Which solvable potential comes closest to a hollow exponential well?

In the continuum in three dimensions, H = −∇² + V(r) (ħ = 1, mass ½), with V(r) = −8r e^(−r). With n radial nodes, bound the levels (n = 0, ℓ = 0), (n = 0, ℓ = 1), (n = 1, ℓ = 0) and (n = 0, ℓ = 2) by pointwise comparison with solvable potentials. Errors, in brackets, are relative to the binding energy.

Bounds are rounded outwards (lower ones down, upper ones up). Errors and the gap come from the printed numbers.

Let U be V plus the centrifugal term. If U − W ≥ c everywhere, min–max puts each level above c plus W's level, and U − W ≤ c puts it below. Each c is proved in interval arithmetic, for rounded parameters. Only some of the forms tried are listed. On each side the last is the best, leaving aside any that barely improves on a simpler one. Errors are measured from the middle of the node count's interval.

For n = 0, ℓ = 0, U = −8r e^(−r), and a validated node count gives −1.6767 < E < −1.6766.
- The Coulomb form, W = s(s − 1)/r² − b/r, has the level −b²/(2n + 2s)². With s = 1 and b = 1.44: W = −1.44/r and U − W ≥ −1.734, tightest at r ≈ 1.4. Adding −(1.44/2)² ≈ −0.518 gives E ≥ −2.26 (35%).
- The Pöschl–Teller form, W = α²s(s − 1)/sinh²(αr) − α²b(b + 1) sech²(αr), has the level −α²(b − s − 2n)² if b > s + 2n. With α = 0.36, s = 1 and b = 4.75: W = −3.5397 sech²(0.36r) and U − W ≥ −0.001, tightest at r ≈ 1.6 and ∞. Adding −(0.36·3.75)² ≈ −1.823 gives E ≥ −1.83 (9.1%).
- From below, the search found no gain from moving s away from 1 in the Coulomb form.
- The pseudoharmonic form, W = s(s − 1)/r² + b²r², has the level b(4n + 2s + 1). With s = 1.19 and b = 0.534: W = 0.2261/r² + 0.285156r² and U − W ≤ −3.362, tightest at r ≈ 0.60 and 2.0. Adding 0.534·3.38 ≈ 1.805 gives E ≤ −1.55 (7.6%).
- Pöschl–Teller, with α = 0.35, s = 1.31 and b = 5.43: W = 0.04974725/sinh²(0.35r) − 4.27707525 sech²(0.35r) and U − W ≤ 0.4684, tightest at r ≈ 0.86 and 2.3. Adding −(0.35·4.12)² ≈ −2.07936 gives E ≤ −1.610 (4.0%).
The gap is 13%. This is how far the two best curves lie from U:
r | 0.48 | 0.97 | 1.6 | 2.5 | 3.5
probability inside r | 2% | 15% | 48% | 86% | 98%
Pöschl–Teller, below | 1.061 | 0.200 | 0.0002 | 0.083 | 0.131
Pöschl–Teller, above | 0.432 | 0.006 | 0.022 | 0.003 | 0.083

For n = 0, ℓ = 1, U = −8r e^(−r) + 2/r², and a validated node count gives −0.82777 < E < −0.82776.
- Coulomb, with s = 2 and b = 4.08: W = 2/r² − 4.08/r and U − W ≥ −0.1272, tightest at r ≈ 1.9. Adding −(4.08/4)² ≈ −1.0404 gives E ≥ −1.168 (41%).
- Pöschl–Teller, with α = 0.4, s = 2 and b = 4.34: W = 0.32/sinh²(0.4r) − 3.708096 sech²(0.4r) and U − W ≥ −0.0006, tightest at r ≈ 2.2 and ∞. Adding −(0.4·2.34)² ≈ −0.8761 gives E ≥ −0.877 (5.9%).
- The Morse form, W = α²b²(e^(−2α(r − s)) − 2e^(−α(r − s))), has the level −α²(b − n − ½)² if b > n + ½, on the whole line, which only lowers it. With α = 0.86, s = 1.61 and b = 1.52: W = 1.70877184[e^(−1.72(r − 1.61)) − 2e^(−0.86(r − 1.61))] and U − W ≥ −0.1018, tightest at r ≈ 1.3 and 2.5. Adding −(0.86·1.02)² ≈ −0.7695 gives E ≥ −0.872 (5.3%).
- Kratzer, with s = 3.6 and b = 11.8: W = 9.36/r² − 11.8/r and U − W ≤ 1.9264, tightest at r ≈ 3.3. Adding −(11.8/7.2)² ≈ −2.6860 gives E ≤ −0.759 (8.3%).
- Pöschl–Teller, with α = 0.4, s = 2.18 and b = 4.55: W = 0.411584/sinh²(0.4r) − 4.0404 sech²(0.4r) and U − W ≤ 0.0791, tightest at r ≈ 1.1 and 3.0. Adding −(0.4·2.37)² ≈ −0.89870 gives E ≤ −0.8196 (0.99%).

For n = 1, ℓ = 0, U = −8r e^(−r), and a validated node count gives −0.2488 < E < −0.2487.
- Morse, with α = 0.73, s = 0.949 and b = 2.39: W = 3.04397809[e^(−1.46(r − 0.949)) − 2e^(−0.73(r − 0.949))] and U − W ≥ 0, tightest at r ≈ 0, 2.3 and ∞. Adding −(0.73·0.89)² ≈ −0.4221 gives E ≥ −0.423 (70%).
- Pöschl–Teller, with α = 0.39, s = 1 and b = 4.51: W = −3.77970021 sech²(0.39r) and U − W ≥ 0, tightest at r ≈ 2.2 and ∞. Adding −(0.39·1.51)² ≈ −0.3468 gives E ≥ −0.347 (39%).
- Kratzer, with s = 2.51 and b = 7.89: W = 3.7901/r² − 7.89/r and U − W ≤ 1.1668, tightest at r ≈ 0.94 and 4.6. Adding −(7.89/7.02)² ≈ −1.2632 gives E ≤ −0.096 (61%).
- Pöschl–Teller, with α = 0.39, s = 1.31 and b = 4.57: W = 0.06176781/sinh²(0.39r) − 3.87169029 sech²(0.39r) and U − W ≤ 0.0294, tightest at r ≈ 0.82 and 4.2. Adding −(0.39·1.26)² ≈ −0.2415 gives E ≤ −0.212 (15%).

For n = 0, ℓ = 2, U = −8r e^(−r) + 6/r², and a validated node count gives −0.10898 < E < −0.10897.
- Pöschl–Teller, with α = 0.45, s = 3 and b = 3.88: W = 1.215/sinh²(0.45r) − 3.834216 sech²(0.45r) and U − W ≥ −0.0026, tightest at r ≈ 2.7 and ∞. Adding −(0.45·0.88)² ≈ −0.1568 gives E ≥ −0.160 (47%).
- Morse, with α = 0.96, s = 2.21 and b = 0.894: W = 0.7365758976[e^(−1.92(r − 2.21)) − 2e^(−0.96(r − 2.21))] and U − W ≥ 0, tightest at r ≈ 3.0 and ∞. Adding −(0.96·0.394)² ≈ −0.1431 gives E ≥ −0.144 (32%).
- Pöschl–Teller, with α = 0.42, s = 3.16 and b = 4.33: W = 1.20403584/sinh²(0.42r) − 4.07111796 sech²(0.42r) and U − W ≤ 0.13767, tightest at r ≈ 4.0. Adding −(0.42·1.17)² ≈ −0.24147 gives E ≤ −0.1038 (4.7%).

By these comparisons, the step from (n = 0, ℓ = 1) up to (n = 1, ℓ = 0) is between 0.47 and 0.66, which proves their order.